Second-order perturbation theory made rigorous: a lower bound on the ⁵S° energy of As²⁷⁺

In As²⁷⁺, N = 6 electrons move around a fixed nucleus of charge Z = 33. In atomic units their nonrelativistic Hamiltonian is H = Σ h_i + Σ 1/r_ij, with h = −½∇² − Z/r and the second sum over the 15 pairs. We bound E, the lowest energy with total spin S = 2, orbital angular momentum L = 0 and odd parity, in the continuum and not just in a basis set. H conserves those and the z components of S and L, so we fix them all. States and levels of H always mean those of this sector. Working is shown rounded, but the final bounds have been verified in interval arithmetic from the exact integrals. Bounds on E are rounded outwards, and the windows between them come from the printed numbers. Some other working uses unrounded values, so its last digits may not match, and a number printed as zero may only be small.

Shells and pairs
The levels of h are −Z²/2n², which is −544.5 for the K shell (1s) and −136.125 for the L shell (2s and 2p). Call everything orthogonal to them external, or X. There h ≥ −Z²/18 = −60.5. The lowest occupation of the shells is K²L⁴, with a one-electron energy of −(3/2)Z² = −1633.5. Its only ⁵S° term comes from the configuration 1s² 2s 2p³. Call it Φ. Here are the hydrogenic pair states ψ, with the mean number of pairs that Φ has in each. The last column is the squared norm of the part of ψ/r₁₂ in which both electrons are external.
pair | number | ⟨r₁₂⟩ | ⟨1/r₁₂⟩ | both external
1s² ¹S | 1 | 0.06629 | 20.62 | 209
1s2s ¹S | 1/2 | 0.1870 | 7.650 | 39.6
1s2s ³S | 3/2 | 0.1897 | 6.202 | 1.08
1s2p ¹P° | 3/2 | 0.1548 | 8.576 | 20.6
1s2p ³P° | 9/2 | 0.1631 | 7.449 | 4.77
2s² ¹S | 0 | 0.2565 | 4.963 | –
2s2p ¹P° | 0 | 0.2038 | 6.316 | –
2s2p ³P° | 3 | 0.2699 | 4.383 | 1.73
2p² ¹S | 0 | 0.2070 | 7.154 | –
2p² ³P | 3 | 0.2188 | 5.414 | 3.93
2p² ¹D | 0 | 0.2141 | 6.110 | –
The pairs 2s² ¹S and 2p² ¹S have the same symmetry. The element between them is 0.05720 for r₁₂.

The upper bound
Summed over the pairs, the repulsion is 20.62 + (1/2)·7.650 + (3/2)·6.202 + (3/2)·8.576 + (9/2)·7.449 + 3·4.383 + 3·5.414 = 109.5, so the hydrogenic state has the energy −1524.0. With Z − q in place of Z in its orbitals, it has −(3/2)(Z² − q²) + 3.319(Z − q). That is least at q = 1.11, and gives E ≤ −1525.8. Hydrogenic orbitals with the separate charges 32.6 for 1s, 31.5 for 2s and 30.4 for 2p, made orthogonal in order of n, give E ≤ −1527.1.

Floors under the other states
Bazley's inequality says that 1/r₁₂ ≥ Π(Π r₁₂ Π)⁻¹Π for any projector Π on pair states. For each pair we may choose Π according to where the other electrons are, since that commutes with everything that acts on the pair. Take Π to project on the KK, KL or LL pair states, whichever makes the number of K electrons 2. The resulting Hamiltonian conserves the occupation of the shells. With two K electrons, each pair within the K and L shells keeps a repulsion of 1/⟨r₁₂⟩. The exception is 2s² ¹S with 2p² ¹S, whose 2 × 2 matrix has to be inverted. That gives them 4.154 and 5.147, with −1.148 between them. All other pairs keep nothing.

In K²L³X, the K and L electrons must have spin 3/2. Of such terms, 1s² 2s 2p² ⁴P keeps the least repulsion, 15.09 + (1/2)·5.348 + (3/2)·5.270 + 6.460 + 3·6.132 + 2·3.705 + 4.571 = 62.5. In the same way, each other occupation that occurs in the sector has a floor under its energy.
occupation | one-electron energy ≥ | lowest term | repulsion kept | floor
K²L³X | −1557.9 | 1s² 2s 2p² ⁴P | 62.5 | −1495.4
K²L²X² | −1482.2 | 1s² 2s 2p ³P° | 41.8 | −1440.5
KL⁵ | −1225.1 | – | 0 | −1225.1
KL⁴X | −1149.5 | – | 0 | −1149.5
KL³X² | −1073.9 | – | 0 | −1073.9
L⁵X | −741.1 | – | 0 | −741.1
L⁴X² | −665.5 | – | 0 | −665.5
Of the remaining occupations that symmetry doesn't rule out, K²LX³ has the lowest floor, −1381.0.
Φ itself keeps a repulsion of 87.8, for an energy of −1545.7. So far, then, E ≥ −1545.8.

Treating Φ exactly
We needn't give up any repulsion in Φ. Let μ = ⟨Φ|H|Φ⟩ = −1524.0, and let R = (H − μ)Φ be the residual. Divide the states orthogonal to Φ into parts, such that H is at least the operator that equals μ + g_c on part c, and let w_c be the squared norm of R in that part. For a state aΦ + Σ χ_c, completing the square in each χ_c gives
⟨H − μ + x⟩ ≥ x|a|² + Σ [2 Re(a⟨χ_c|R⟩) + (x + g_c)|χ_c|²] ≥ [x − Σ w_c/(x + g_c)]|a|².
So E ≥ μ − x whenever every x + g_c is positive and x ≥ Σ w_c/(x + g_c). This is the Feshbach–Schur, or Löwdin, bound. Each gap g_c is a floor less μ.

Since Φ is an eigenstate of Σ h_i, R is just the part of (Σ 1/r_ij)Φ that is orthogonal to Φ. Its weight in KL³X² is (1/2)·39.6 + (3/2)·1.08 + (3/2)·20.6 + (9/2)·4.77 = 73.7. Its weight in K²L³X can be estimated from the spherical mean Y(r) of the potential that an outer electron feels from the others. The external part of Y times its orbital has a squared norm of ⟨Y²⟩ less the part within K and L, which is 1070 − 939.6 = 130 for 2s and 1236 − 1113 = 123 for 2p. That adds up to 498 over the outer electrons, and with exchange and the other moves it is 401. Its whole squared norm is the variance σ² = 818, and the lowest gap is g = 28.6. Temple's inequality would give x = σ²/g = 28.6. Our inequality with a single part needs x(x + 28.6) = 818, or x = 17.7. But not all of R lies at the lowest floor. With one part for each occupation, x = 11.0:
part | weight w | gap g | w/(x + g)
K²L³X | 401 | 28.6 | 10.1
K²L²X² | 17.0 | 83.5 | 0.2
KL⁵ | 16.7 | 298.8 | 0.1
KL⁴X | 94.8 | 374.5 | 0.2
KL³X² | 73.7 | 450.1 | 0.2
L⁵X | 6.81 | 782.8 | 0.0
L⁴X² | 209 | 858.5 | 0.2

Step 1
We can divide a part further by the hydrogenic shell n of its external electrons, counting the continuum as n = ∞. Beyond shell n, each has h ≥ −Z²/2(n + 1)². At each step we try separating the next shell wherever we can, as far as n = 4 for one external electron and n = 3 for two.

Fixing the angular momentum l of a lone external electron fixes the parity of the others and limits their L, which can rule out their lowest term. In each part of K²L³X that isn't yet divided by l, we try separating l = 0, the only l with any weight that would raise the floor.

The Hamiltonian H′ behind the floors discards D = H − H′ ≥ 0, whose mean in Φ is Δ = 109.5 − 87.8 = 21.7. With P = |Φ⟩⟨Φ|, our bound amounts to dropping (1 − P)D(1 − P). If we drop (1 − τP)D(1 − τP) instead, R is multiplied by τ, and Φ loses (1 − τ)²Δ. Writing s = Σ w_c/(x + g_c), the condition becomes x ≥ (1 − τ)²Δ + τ²s, which at the best τ is x ≥ sΔ/(s + Δ).

Of the seven divisions that we try, we list the best two.
try | x falls by
separate n = 3 in K²L³X | 2.4
separate l = 0 in K²L³X | 0.1
use the discarded repulsion | 3.3
So we use the discarded repulsion. Then x = 7.7, with s = 11.9.

Step 2
Of the seven divisions that we try, we list the best three.
try | x falls by
separate n = 3 in K²L³X | 1.3
separate l = 0 in K²L³X | 0.1
separate n = 3 in K²L²X² | 0.0
So we separate n = 3 in K²L³X. Then x = 6.4, with:
part | weight w | gap g | w/(x + g)
K²L³X with n = 3 for X | 127 | 28.6 | 3.6
K²L³X with n ≥ 4 for X | 274 | 55.1 | 4.5

Step 3
The floors don't need any repulsion in Φ. So where Π would put a pair's electron back in the L shell to make K²L⁴, we can instead project on pairs with that electron in shell n = 3. The largest eigenvalue of r₁₂ is under 13.62/Z with a K partner and 16.81/Z with an L partner, so that shell's floor in K²L³X rises by 33(2/13.62 + 3/16.81) = 10.7. But Φ then keeps only its KK repulsion, so Δ grows to 94.4.

Of the eight divisions that we try, we list the best three.
try | x falls by
separate l = 0 in K²L³X with n = 3 for X | 0.0
separate n = 4 in K²L³X | 0.3
separate l = 0 in K²L³X with n ≥ 4 for X | 0.0
let the n = 3 electron of K²L³X feel the repulsion | −1.0
So we separate n = 4 in K²L³X. Then x = 6.1, with:
part | weight w | gap g | w/(x + g)
K²L³X with n = 4 for X | 36.4 | 55.1 | 0.6
K²L³X with n ≥ 5 for X | 237 | 67.3 | 3.2

Step 4
Of the eight divisions that we try, we list the best three.
try | x falls by
separate l = 0 in K²L³X with n = 3 for X | 0.0
separate l = 0 in K²L³X with n ≥ 5 for X | 0.0
separate n = 3 in K²L²X² | 0.0
let the n = 3 electron of K²L³X feel the repulsion | −0.8
We keep a try only if it lowers x by at least 0.2, before rounding. Here none does, so we stop.

The proof
Take x = 6.1. The lowest gap of any state is 28.6, so every x + g_c is positive, and Σ w_c/(x + g_c) = 126.80/34.701 + 36.437/61.170 + 237.45/73.421 + 16.987/89.621 + 16.659/304.95 + 94.776/380.57 + 73.736/456.20 + 6.8065/788.95 + 208.63/864.57 = 8.39. With Δ = 21.75, that makes sΔ/(s + Δ) = 6.05 ≤ x. So E ≥ μ − 6.1, with μ ≥ −1524.0.

Result
−1530.1 ≤ E ≤ −1527.1. The window of 3.0 is 2.7% of the hydrogenic state's repulsion, where Bazley's inequality alone left 18.7.